H in a harmonic well, m = 2, odd in z: a lower bound from the local energy, built term by term

An electron moves at distance r from a charge 1 fixed at the origin, and at distance ρ from the z axis. A harmonic trap centred on the origin has frequency 0.01 along z and 0 across. E is the lowest level with angular momentum 2 about the z axis that is odd in z. In atomic units
  H = −∇²/2 + V, with V = z²/20000 − 1/r.
A large variational calculation gives E ≈ −0.0264860 (computed), and the continuum for this symmetry starts at 0.015. The task is to prove a lower bound without a basis set.

The configurations are 0 ≤ ρ ≤ r, and V = −1/r + r²/20000 − ρ²/20000. The lowest state is unique and has no nodes beyond those that its symmetry forces, so it is χ times a function of r and ρ, where χ = (x + iy)²z. As ∇²χ = 0, ∇²(χf) = χΔf, where Δf = ∇²f + 2∇χ·∇f/χ. Then
  |∇r|² = 1, |∇ρ|² = 1, ∇r·∇ρ = ρ/r, Δr = 8/r, Δρ = 5/ρ.

The local energy of φ = χ exp(−S) is
  W = Hφ/φ = V + ΔS/2 − |∇S|²/2.
For any state ψ of this form, integration by parts gives ⟨ψ|H − W|ψ⟩ = ∫|∇ψ − ψ∇φ/φ|²/2 ≥ 0, so E ≥ inf W (Barta's inequality). Here S must be finite inside the region. It may have cusps, but no kink across a surface, which would add a delta function to W. W is concave in the coefficients of S, so optimizing them is a convex problem with one constraint for each configuration, and only a few constraints are active. Adding a multiple of f to S changes W at the rate Δf/2 − ∇S·∇f. It can raise the best bound by at most its coefficient times the sum of these rates, weighted by the active constraints' Lagrange multipliers. Limits are for ε → 0⁺. Where W diverges, the constraint is that its leading coefficient is not negative, and the rates are those of that coefficient. The rates use the printed coefficients. Multipliers and optimized values are only computed. The multipliers add up to 1, apart from those where W diverges, and negligible ones are left out. “Proved” means that W ≥ the bound, with its denominators cleared, was verified rigorously for all configurations by Bernstein subdivision. Proved bounds are rounded down, and the gaps and their percentages come from the bounds and E as printed.

Start with S = αr, for which
  W = (4α − 1)/r − α²/2 + r²/20000 − ρ²/20000.
With α = 0.25, E ≥ −0.0313 is proved, which leaves a gap of 0.0048 to the computed E.
At the optimum, the active constraints are:
  (1) r = 10, ρ = 10 (perpendicular to the axis): W = −α²/2 + 2α/5 − 1/10, multiplier 0.62
  (2) r = 1/ε, ρ = 1/ε (far away, perpendicular to the axis): W → −α²/2, multiplier 0.38
Constraint (1) lies on r = ρ, where
  W = (4α − 1)/ρ − α²/2.

Each new term comes from a scan of simple ones, with constants sized from the variational wave function. Every candidate in turn is added, with all the coefficients roughly optimized, and one is picked by how much of the gap it closes, with a penalty for a long Δf. The other candidates shown are sampled afterwards, favouring those that gain, but leaving out any that beat it or nearly tie. Pairs of the candidates shown are tried too, though some may be skipped. A pair is kept only if it looks clearly better than those tried that include the term picked and have no tiny coefficient. The search also tries dropping a term that it added earlier, or changing any constant in it. These tries are reported only when they are adopted.

Round 1. About 80 candidates are tried for a term βf, including these:
  f = ρ²/(20 + r)², Δf = 12/(20 + r)² − 24ρ²/(r(20 + r)³) + 6ρ²/(20 + r)⁴.
  f = ρ²/(50 + r), Δf = 12/(50 + r) − 12ρ²/(r(50 + r)²) + 2ρ²/(50 + r)³.
  f = ρ³/(20 + r)², Δf = 21ρ/(20 + r)² − 28ρ³/(r(20 + r)³) + 6ρ³/(20 + r)⁴.
  f = r²/(20 + r), Δf = 8(30 + r)²/(20 + r)³.
  f = ρ⁴/(20 + r)³, Δf = 32ρ²/(20 + r)³ − 48ρ⁴/(r(20 + r)⁴) + 12ρ⁴/(20 + r)⁵.
The rates are left out, because not all their weighted sums are reliable.
With all the coefficients optimized again:
  f | best β | bound
  ρ²/(20 + r)² | no gain (meaning under about 1% of what is left to gain)
  ρ²/(50 + r) | −0.072 | −0.0288
  ρ³/(20 + r)² | −0.070 | −0.0284
  r²/(20 + r) | no gain
  ρ⁴/(20 + r)³ | −0.13 | −0.0289
Keep ρ³/(20 + r)², so that S = αr + βρ³/(20 + r)².
With β = −0.07 and α = 0.29, E ≥ −0.02842 is proved, which leaves a gap of 0.0019.
At the optimum, the active constraint is:
  (1) r = 14.8, ρ = 13 (at 61° to the axis): multiplier 1

Round 2. About 80 candidates are tried for a term γf, including these:
  f = ρ⁴/(5 + r)², Δf = 32ρ²/(5 + r)² − 32ρ⁴/(r(5 + r)³) + 6ρ⁴/(5 + r)⁴. It makes ε²W → −2γ² at r = 1/ε, ρ = 1/ε, so γ = 0.
  f = r²/(100 + r²), Δf = 18/(100 + r²) − 26r²/(100 + r²)² + 8r⁴/(100 + r²)³.
  f = (r² − ρ²)/(1000 + r²), Δf = 6/(1000 + r²) − 26r²/(1000 + r²)² + 26ρ²/(1000 + r²)² + 8r⁴/(1000 + r²)³ − 8r²ρ²/(1000 + r²)³.
  f = ρ⁴/(r³(50 + r)), Δf = 32ρ²/(r³(50 + r)) − 36ρ⁴/(r⁵(50 + r)) − 10ρ⁴/(r⁴(50 + r)²) + 2ρ⁴/(r³(50 + r)³).
  f = ρ⁴/(20 + r)², Δf = 32ρ²/(20 + r)² − 32ρ⁴/(r(20 + r)³) + 6ρ⁴/(20 + r)⁴. It makes ε²W → −2γ² at r = 1/ε, ρ = 1/ε, so γ = 0.
  f = (r² − ρ²)²/(50 + r)³, Δf = 4(12500r − 100r² + 600ρ² − 4r³ + 9rρ²)(r² − ρ²)/(r(50 + r)⁵).
  f = ρ⁴/r², Δf = 32ρ²/r² − 26ρ⁴/r⁴. It makes ε²W → −2γ² at r = 1/ε, ρ = 1/ε, so γ = 0.
With all the coefficients optimized again:
  f | rate at (1) | best γ | bound
  r²/(100 + r²) | −0.0018 | −0.68 | −0.02741
  (r² − ρ²)/(1000 + r²) | 0.00067 | 0.76 | −0.02802
  ρ⁴/(r³(50 + r)) | −0.00062 | −0.19 | −0.02832
  (r² − ρ²)²/(50 + r)³ | 0.0010 | 0.56 | −0.02798
Keep r²/(100 + r²), so that S = αr + βρ³/(20 + r)² + γr²/(100 + r²).
With γ = −0.7, β = −0.085 and α = 0.312, E ≥ −0.02742 is proved, which leaves a gap of 0.00093.
At the optimum, the active constraints are:
  (1) r = 16.7, ρ = 14.2 (at 58° to the axis): multiplier 0.88
  (2) r = 6.6, ρ = 5.4 (at 55° to the axis): multiplier 0.09
  (3) r = 26, ρ = 26 (perpendicular to the axis): multiplier 0.03

Round 3. About 70 candidates are tried for a term δf, including these:
  f = ρ⁴/(50 + r)², Δf = 32ρ²/(50 + r)² − 32ρ⁴/(r(50 + r)³) + 6ρ⁴/(50 + r)⁴. It makes ε²W → −2δ² at r = 1/ε, ρ = 1/ε, so δ = 0.
  f = ρ⁴/(5 + r)². It makes ε²W → −2δ² at r = 1/ε, ρ = 1/ε, so δ = 0.
  f = ρ²/(50 + r)², Δf = 12/(50 + r)² − 24ρ²/(r(50 + r)³) + 6ρ²/(50 + r)⁴.
  f = (r² − ρ²)²/r², Δf = −6 + 32ρ²/r² − 26ρ⁴/r⁴.
  f = ρ⁴/(5 + r)³, Δf = 32ρ²/(5 + r)³ − 48ρ⁴/(r(5 + r)⁴) + 12ρ⁴/(5 + r)⁵.
  f = (r² − ρ²)²/(50 + r)³.
With all the coefficients optimized again:
  f | rates at (1), (2), (3) | weighted sum | best δ | bound
  ρ²/(50 + r)² | −0.00015, 0.00097, −0.0011 | −0.000078 | −0.72 | −0.02738
  (r² − ρ²)²/r² | 0.91, 1.5, 0 | 0.94 | 0.00024 | −0.02726
  ρ⁴/(5 + r)³ | 0.0047, 0.10, −0.22 | 0.0065 | 0.023 | −0.02733
  (r² − ρ²)²/(50 + r)³ | 0.00097, 0.00055, 0 | 0.00090 | 0.44 | −0.02717
Keep (r² − ρ²)²/(50 + r)³, so that S = αr + βρ³/(20 + r)² + γr²/(100 + r²) + δ(r² − ρ²)²/(50 + r)³.
With δ = 0.5, γ = −0.56, β = −0.081 and α = 0.303, E ≥ −0.02719 is proved, which leaves a gap of 0.00070.
At the optimum, the active constraints are:
  (1) r = 15, ρ = 10.6 (at 45° to the axis): multiplier 0.64
  (2) r = 23, ρ = 23 (perpendicular to the axis): multiplier 0.27
  (3) r = 7, ρ = 6 (at 59° to the axis): multiplier 0.09

Round 4. About 70 candidates are tried for a term ηf, including these:
  f = r/(50 + ρ²), Δf = 8/(r(50 + ρ²)) − 12r/(50 + ρ²)² − 4ρ²/(r(50 + ρ²)²) + 8rρ²/(50 + ρ²)³.
  f = ln(500 + ρ²), Δf = 12/(500 + ρ²) − 4ρ²/(500 + ρ²)².
  f = ρ⁴/(300 + r²), Δf = 32ρ²/(300 + r²) − 34ρ⁴/(300 + r²)² + 8r²ρ⁴/(300 + r²)³. It makes ε²W → −2η² at r = 1/ε, ρ = 1/ε, so η = 0.
  f = ρ², Δf = 12. It makes ε²W → −2η² at r = 1/ε, ρ = 1/ε, so η = 0.
  f = (r² − ρ²)²/(5 + r)², Δf = 2(250r + 20r² + 80ρ² − 3r³ + 13rρ²)(r² − ρ²)/(r(5 + r)⁴).
  f = r/(500 + ρ²), Δf = 8/(r(500 + ρ²)) − 12r/(500 + ρ²)² − 4ρ²/(r(500 + ρ²)²) + 8rρ²/(500 + ρ²)³.
  f = ln(30 + r² − ρ²), Δf = 6/(30 + r² − ρ²) − 4r²/(30 + r² − ρ²)² + 4ρ²/(30 + r² − ρ²)².
With all the coefficients optimized again:
  f | rates at (1), (2), (3) | weighted sum | best η | bound
  r/(50 + ρ²) | −0.00029, 0.00036, 0.00063 | −0.000032 | no gain
  ln(500 + ρ²) | 0.0029, −0.0064, 0.0060 | 0.00067 | 0.25 | −0.02709
  (r² − ρ²)²/(5 + r)² | −0.31, 0, 0.57 | −0.15 | −0.00076 | −0.02709
  r/(500 + ρ²) | −0.00012, 0.000047, 0.00047 | −0.000022 | −25 | −0.02687
  ln(30 + r² − ρ²) | −0.022, 0.1, 0.032 | 0.016 | 0.011 | −0.02708
Keep r/(500 + ρ²), so that S = αr + βρ³/(20 + r)² + γr²/(100 + r²) + δ(r² − ρ²)²/(50 + r)³ + ηr/(500 + ρ²).
With η = −25, δ = 0.88, γ = −0.16, β = −0.122 and α = 0.3229, E ≥ −0.02689 is proved, which leaves a gap of 0.00040.

So far, S = 0.3229r − 0.122ρ³/(20 + r)² − 0.16r²/(100 + r²) + 0.88(r² − ρ²)²/(50 + r)³ − 25r/(500 + ρ²)
gives E ≥ −0.02689. The gap is 8.4% of the first one, and 0.97% of the binding energy. Optimized, all the terms give −0.02687, and leaving out one that was added earlier would give:
  without ρ³/(20 + r)²: −0.0291
  without r²/(100 + r²): −0.02692
  without (r² − ρ²)²/(50 + r)³: −0.02738

The search went further. Those steps are left out, as each gained little or was not proved, but they did lead to a better bound. The best one proved is E ≥ −0.02682, which leaves a gap of 0.00033, and comes from
  S = 0.3335r − 0.098ρ³/(20 + r)² − 0.12r²/(100 + r²) + 0.83(r² − ρ²)²/(50 + r)³ − 30r/(500 + ρ²) − 0.02rρ²/(300 + r²).